Casimir inequalities for a spin-(½, ½, 2) Heisenberg strip with three sites and two triangles per cell

Each cell n ∈ ℤ has spins aₙ, bₙ and cₙ of lengths ½, ½ and 2 (ħ = 1), and

H = Σₙ [aₙ·bₙ + aₙ·cₙ + aₙ·aₙ₊₁ + bₙ·cₙ + cₙ·aₙ₊₁].

Bound the ground-state energy per cell, e, in exact rationals by adding angular momenta.

Bounds and percentage ranges are rounded outwards (lower ends down, upper ends up), but a fraction's decimal after ≈ is rounded to the nearest. The gap and percentages come from the printed bounds.

Averaged over n, let x = ⟨aₙ·bₙ⟩, y = ⟨aₙ·cₙ⟩, z = ⟨aₙ·aₙ₊₁⟩, u = ⟨bₙ·cₙ⟩ and v = ⟨cₙ·aₙ₊₁⟩, so that e = x + y + z + u + v. A block here is two groups of spins, with one coupling inside each and one between them. The pairs in a group of total length A add up to [A(A + 1) − Σs(s + 1)]/2, and groups of lengths A ≥ B have a scalar product in [−B(A + 1), AB]. A block's lowest level is a linear inequality on the means, and a linear program combines these.

Single bonds give x ≥ −3/4, y ≥ −3/2, z ≥ −3/4, u ≥ −3/2 and v ≥ −3/2, so e ≥ −3/4 − 3/2 − 3/4 − 3/2 − 3/2 = −6.

Blocks of three spins:
- With a₁ + c₁ of length 3/2 or 5/2, 5 b₁·(a₁ + c₁) + a₁·c₁ is at least −25/4 − 3/2 = −31/4 or −35/4 + 1 = −31/4, so 5x + y + 5u ≥ −31/4 (the last optimum had −51/4).
- With a₁ + a₂ of length 0 or 1, c₁·(a₁ + a₂) + 3 a₁·a₂ is at least 0 − 9/4 = −9/4 or −3 + 3/4 = −9/4, so y + 3z + v ≥ −9/4 (was −21/4).
- With a₁ + c₁ of length 3/2 or 5/2, 5 a₂·(a₁ + c₁) + a₁·c₁ is at least −25/4 − 3/2 = −31/4 or −35/4 + 1 = −31/4, so y + 5z + 5v ≥ −31/4 (was −51/4).
- a₂·(c₁ + c₂) ≥ −½×(4 + 1), so y + v ≥ −5/2 (was −3).
Then e = (1/5)(5x + y + 5u) + (1/4)(y + 3z + v) + (1/20)(y + 5z + 5v) + (1/2)(y + v) ≥ −31/20 − 9/16 − 31/80 − 5/4 = −15/4 = −3.75. An optimal point is x = 1/12, y = −13/12, z = 1/12, u = −17/12, v = −17/12. Such blocks of four, five or six gain nothing in x, y, z, u and v alone.

Bring in the uncoupled p = ⟨cₙ·cₙ₊₁⟩ and q = ⟨cₙ·aₙ₊₂⟩, which must cancel in the end:
- With c₁ + c₂ + a₃ of length ½, 3/2, 5/2, 7/2 or 9/2, 9 a₂·(c₁ + c₂ + a₃) + c₁·c₂ + c₁·a₃ + c₂·a₃ is at least −51/4, −63/4, −71/4, −75/4 or −75/4, so 9y + 9z + 10v + p + q ≥ −75/4.
- With c₂ + a₃ of length 3/2 or 5/2, −5 c₁·(c₂ + a₃) + 4 c₂·a₃ is at least −15 − 6 = −21 or −25 + 4 = −21, so 4v − 5p − 5q ≥ −21.
Then e = (1/5)(5x + y + 5u) + (1/14)(y + 3z + v) + (1/70)(y + 5z + 5v) + (5/63)(9y + 9z + 10v + p + q) + (1/63)(4v − 5p − 5q) ≥ −31/20 − 9/56 − 31/280 − 125/84 − 1/3 = −51/14 ≈ −3.6429. An optimal point is x = 1/84, y = −19/21, z = 1/84, u = −29/21, v = −29/21, p = 68/21, q = −1/7.

Bring in the uncoupled r = ⟨bₙ·aₙ₊₁⟩ and t = ⟨cₙ·bₙ₊₁⟩, which must cancel in the end:
- With c₁ + b₂ + c₂ + a₃ of length 0, 1, 2, 3, 4 or 5, 8 a₂·(c₁ + b₂ + c₂ + a₃) + c₁·b₂ + c₁·c₂ + c₁·a₃ + b₂·c₂ + b₂·a₃ + c₂·a₃ is at least −27/4, −55/4, −63/4, −67/4, −67/4 or −63/4, so 8x + 8y + 8z + u + 9v + p + q + r + t ≥ −67/4.
- With b₁ + c₁ + a₂ of length 1, 2 or 3, 4 a₁·(b₁ + c₁ + a₂) + b₁·c₁ + b₁·a₂ + c₁·a₂ is at least −4 − 11/4 = −27/4, −6 − 3/4 = −27/4 or −8 + 9/4 = −23/4, so 4x + 4y + 4z + u + v + r ≥ −27/4.
- With a₁ + a₂ of length 0 or 1, −2 b₁·(a₁ + a₂) + a₁·a₂ is at least 0 − 3/4 = −3/4 or −1 + 1/4 = −3/4, so −2x + z − 2r ≥ −3/4.
- With b₂ + c₂ + a₃ of length 1, 2 or 3, −c₁·(b₂ + c₂ + a₃) + b₂·c₂ + b₂·a₃ + c₂·a₃ is at least −2 − 11/4 = −19/4, −4 − 3/4 = −19/4 or −6 + 9/4 = −15/4, so u + v − p − q + r − t ≥ −19/4.
Then e = (3/40)(8x + 8y + 8z + u + 9v + p + q + r + t) + (7/220)(4x + 4y + 4z + u + v + r) + (1/11)(5x + y + 5u) + (1/11)(−2x + z − 2r) + (2/99)(9y + 9z + 10v + p + q) + (4/11)u + (3/40)(u + v − p − q + r − t) + (2/495)(4v − 5p − 5q) ≥ −201/160 − 189/880 − 31/44 − 3/44 − 25/66 − 6/11 − 57/160 − 14/165 = −397/110 ≈ −3.6091. An optimal point is x = 53/220, y = −16/11, z = 23/220, u = −3/2, v = −1, p = 218/55, q = −31/55, r = 41/220, t = −53/55.

All two-group blocks of up to six among seven consecutive spins (ordered a₁, b₁, c₁, a₂, …), with 18 unknowns, give e ≥ −3.5644 from 12 inequalities, a separate certificate that is not printed. The uncoupled p, q, r and t were picked with hindsight, by trying subsets of the means in this program's certificate.

From above, take products of blocks in which two groups at full length are coupled to their least total spin. The projection theorem gives the moments, and a bond between blocks has their product. Periods of 1, 2 and 3 cells were searched.
- Single spins, repeated every cell: point a₁, b₁ up and c₁ down. Then x = 1/4, y = −1, z = 1/4, u = −1 and v = −1, so e ≤ −5/2 = −2.5.
- Pairs, repeated every cell: couple c₁ with b₁ to total spin 3/2, pointing down, so that ⟨b₁·c₁⟩ = −3/2, ⟨cᶻ₁⟩ = −9/5 and ⟨bᶻ₁⟩ = 3/10; point a₁ up. Then x = 3/20, y = −9/10, z = 1/4, u = −3/2 and v = −9/10, so e ≤ −29/10 = −2.9.
- Up to five spins, repeated every cell: couple c₁ with b₁ + a₂ (spin 1) to total spin 1, pointing up, so that, for example, ⟨b₁·c₁⟩ = −3/2, ⟨cᶻ₁⟩ = 3/2 and ⟨bᶻ₁⟩ = −1/4. Then x = 1/16, y = −3/8, z = 1/16, u = −3/2 and v = −3/2, so e ≤ −13/4 = −3.25.

Numerically, locally translation-invariant density matrices on 8 spins certify e ≥ −3.4973 (2 s for the best cluster tried), and a matrix-product state of bond dimension 32 certifies e ≤ −3.4955 (1 s). The gap between the rational bounds −3.5644 (from all two-group blocks) and −13/4 is 0.314, about 9.0% of |e| ≈ 3.4955. By the numerical bounds, the rational lower bound's own error is 21 to 22% of that gap.

The matrix-product state has x = 0.182, y = −1.088, z = 0.167, u = −1.492, v = −1.265, p = 3.004, q = −0.554, r = 0.224 and t = −0.518 (uncertified). Its excess over −397/110 is the sum of each inequality's slack times its multiplier:

inequality | slack | multiplier | product
8x + 8y + 8z + u + 9v + p + q + r + t ≥ −67/4 | 0.117 | 3/40 | 0.009
4x + 4y + 4z + u + v + r ≥ −27/4 | 1.261 | 7/220 | 0.040
5x + y + 5u ≥ −31/4 | 0.112 | 1/11 | 0.010
−2x + z − 2r ≥ −3/4 | 0.105 | 1/11 | 0.010
9y + 9z + 10v + p + q ≥ −75/4 | 0.261 | 2/99 | 0.005
u ≥ −3/2 | 0.008 | 4/11 | 0.003
u + v − p − q + r − t ≥ −19/4 | 0.285 | 3/40 | 0.021
4v − 5p − 5q ≥ −21 | 3.690 | 2/495 | 0.015

These products, from the rounded means, add up to 0.113.

With coupling J on the v bonds, e = x + y + z + u + Jv. Keep to coupled pairs. Other blocks then matter too:
- a₁·(c₁ + a₂) ≥ −½×(5/2 + 1), so y + z ≥ −7/4.
- With c₁ + a₂ of length 3/2 or 5/2, 5 a₁·(c₁ + a₂) + c₁·a₂ is at least −25/4 − 3/2 = −31/4 or −35/4 + 1 = −31/4, so 5y + 5z + v ≥ −31/4.
- a₂·(a₁ + c₂ + a₃) ≥ −½×(3 + 1), so y + 2z ≥ −2.

J | optimal x, y, z, u, v | e ≥
0 to 3/25 | 1/4, −3/2, −1/4, −3/2, 1 | −3 + J
3/25 to 6/25 | 11/60, −7/6, −5/12, −3/2, 1/6 | −29/10 + (1/6)J
6/25 to 4/5 | 7/30, −17/12, 1/12, −3/2, −13/12 | −13/5 − (13/12)J
4/5 to 8/5 | 1/6, −13/12, 1/12, −3/2, −17/12 | −7/3 − (17/12)J
8/5 to 4 | 3/20, −1, 3/20, −3/2, −3/2 | −11/5 − (3/2)J